Weighted clusters for the SU(3) Heisenberg model on a 2/7-depleted body-centred cubic lattice, J = (1, 1, 1, 1)

SU(3) spins, each with three colours, sit on an infinite body-centred cubic lattice with 2/7 of its sites removed. Its 3D cell has five sites (A1, A2, B1, B2, C), and C(1,0,0) is C shifted by (1,0,0) cells. Each cell's 14 bonds form four symmetry classes:
class 1, J₁ = 1: A1–C, A1–C(1,0,0), A2–C(0,0,1), A2–C(1,0,1) (making one-dimensional strands)
class 2, J₂ = 1: A1–B2, A1–B2(1,0,0), A2–B1, A2–B1(1,0,0) (making chains)
class 3, J₃ = 1: A1–B1, A1–B1(1,0,0), A2–B2, A2–B2(1,0,0) (making chains)
class 4, J₄ = 1: B1–B2(0,1,0), B1–B2(−1,1,0) (making chains)
H = Σ J Pᵢⱼ counts each bond once. Pᵢⱼ swaps two sites' colours. Bound the ground-state energy per site, e.

Bounds are rounded outwards (lower ones down, upper ones up). Gaps and percentages come from the printed numbers.

Let p₁, p₂, p₃, p₄ be the means of ⟨P⟩ over each class. Then e = 0.8 p₁ + 0.8 p₂ + 0.8 p₃ + 0.4 p₄. The contents of Young diagrams with at most three rows show 4p₁ ≥ −2 on a four-arm star (C, A1, A1(−1,0,0), A2(0,0,−1), A2(−1,0,−1)), 2p₁ + 2p₂ + 2p₃ ≥ −2 on a six-arm star (A1, B1, B2, C, B1(1,0,0), B2(1,0,0), C(1,0,0)) and 2p₂ + 2p₃ + 2p₄ ≥ −2 on a six-arm star (B1, A1, A2, A1(−1,0,0), A2(−1,0,0), B2(0,1,0), B2(−1,1,0)). Multiplying by 0.1, 0.2 and 0.2 and summing gives e ≥ −1.0000.

Any state bounds e from above. These repeat a unit along the given cell vectors, perhaps with commuting or disjoint gates on top, so that interval arithmetic can evaluate them on the infinite lattice.
optimized unit | repeated by | e ≤
five unentangled spins | (1,0,0) (0,1,0) (0,0,1) | 10⁻⁶
one 10-site cluster | (2,0,0) (1,0,−1) (0,1,0) | −0.3358
one 10-site cluster joined by two 3-site and two 2-site gates | (2,0,0) (1,0,−1) (0,1,0) | −0.4447

For Anderson's cluster bound, spread one cell's total couplings, 4 for p₁, 4 for p₂, 4 for p₃ and 2 for p₄, over the matching terms in a cluster, to make an operator W. Averaged over its symmetry copies, ⟨W⟩ = 5e in the ground state, so e ≥ λ/5 for its lowest eigenvalue λ. The weights can be tuned, and other terms added with weights that cancel over equivalent places, since neither changes that average. These are three of 16 clusters tried with tuned weights, each the best trade-off of bound and simplicity in its size range, except II, picked as a weaker contrast:
I, A1 with its six neighbours and two further sites: A1, B2, B2(1,0,0), A2, B1(1,−1,0), B1, B1(1,0,0), C, C(1,0,0)
II, a square with five of its 15 neighbours: A1, B1, B2(0,1,0), B1(1,0,0), A2, A1(0,1,0), A1(−1,1,0), C, C(1,0,0)
III, A1 with its six neighbours and four further sites: A1, B1, B1(1,0,0), A2, B2(0,1,0), B2, B2(1,0,0), C, C(1,0,0), A1(1,0,0), A1(−1,0,0)

The table has certified lower bounds on e, with the number of free weights in brackets. The gap is from a row's best bound to the best trial state's energy, relative to 1.3780, that state's depth below the infinite-temperature energy 14/15.
cluster | sites | bonds by class | equal weights | tuned weights | added pair terms | added three-site terms | gap | seconds
I | 9 | 2+4+4+2 | −1.3109 | −1.0206 (2) | −1.0204 (3) | −0.9956 (9) | 40% | 0.7
II | 9 | 2+4+2+2 | −1.3803 | −1.3567 (1) | −1.3503 (2) | −1.3486 (4) | 66% | 0.4
III | 11 | 4+6+6+2 | −1.1395 | −0.9942 (5) | −0.9942 (6) | not run | 40% | 10
On III, tuned weights close 21% of the gap from −1.1395 and added pair terms none.

Number the sites of III from 1 to 11. Each row's terms share its weight evenly.
for | terms | equal weight | mean in a ground state of that W | tuned weight
p₁ | 1–8, 1–9 | 2 | −0.577 | 3.63
p₁ | 8–11, 9–10 | 2 | −0.606 | 0.37
p₂ | 1–6, 1–7 | 4/3 | −0.067 | 3.06
p₂ | 2–4, 3–4 | 4/3 | −0.011 | 0.79
p₂ | 6–11, 7–10 | 4/3 | −0.327 | 0.15
p₃ | 1–2, 1–3 | 4/3 | 0.036 | 3.52
p₃ | 2–11, 3–10 | 4/3 | −0.377 | 0.24
p₃ | 4–6, 4–7 | 4/3 | −0.661 | 0.24
p₄ | 2–5, 3–5 | 2 | −0.727 | 2
Equal weights let p₃ be −0.661 on 4–6 but 0.036 on the equivalent 1–2. Tuning gives these two terms the weights 0.12 and 1.8, and both means become −0.228 in a mixture of the tuned W's lowest states. For the Young diagrams [4,4,3], [5,3,3], [5,4,2], [5,5,1], [6,3,2], W's lowest levels are −4.9710, −4.9645, −4.9450, −4.7848, −4.7521, and no other sector goes below the least of them. With these rounded weights, interval Cholesky factorization proves W ≥ −4.9711, so e ≥ −0.9943. The table's −0.9942 comes from a separate certificate, with the weights tuned to seven decimals.

The best lower bound is the table's entry for III with tuned weights, whose certificate isn't printed. So −0.9942 ≤ e ≤ −0.4447, which is 0.4447 to 0.9942 below the unentangled state's 0. Diagonalizing 10 sites with periods (2,0,0) (1,−1,0) (0,0,1) gives an uncertified −0.8000.
uncertified mean | optimum of cluster III | best trial state | difference × coefficient in e
p₁ | −0.4425 | −0.1826 | 0.2079
p₂ | −0.2972 | −0.0864 | 0.1686
p₃ | −0.2284 | −0.1302 | 0.0786
p₄ | −0.5494 | −0.3134 | 0.0944
The last column adds up to 0.5495, which is cluster III's gap.

Retuning cluster I, without added terms, at other values of J₃ gives these bounds, beside its uncertified means:
J₃ | e ≥ | p₁ | p₂ | p₃ | p₄
0.25 | −1.0180 | −0.79 | −0.14 | 0.21 | −0.79
0.5 | −0.9940 | −0.68 | −0.22 | 0.04 | −0.72
0.75 | −0.9982 | −0.62 | −0.24 | −0.07 | −0.68
1.25 | −1.0711 | −0.44 | −0.24 | −0.29 | −0.60
1.5 | −1.1557 | −0.31 | −0.21 | −0.45 | −0.49
2 | −1.3520 | −0.30 | −0.004 | −0.62 | −0.31
Used as a trial state at another J₃, the original ground state has energy e + (0.8 p₃)(J₃ − 1), which can't be below that row's bound. Since e ≤ −0.4447, J₃ = 0.25 gives p₃ ≤ (−1.0180 + 0.4447)/(−0.6) ≤ 0.956.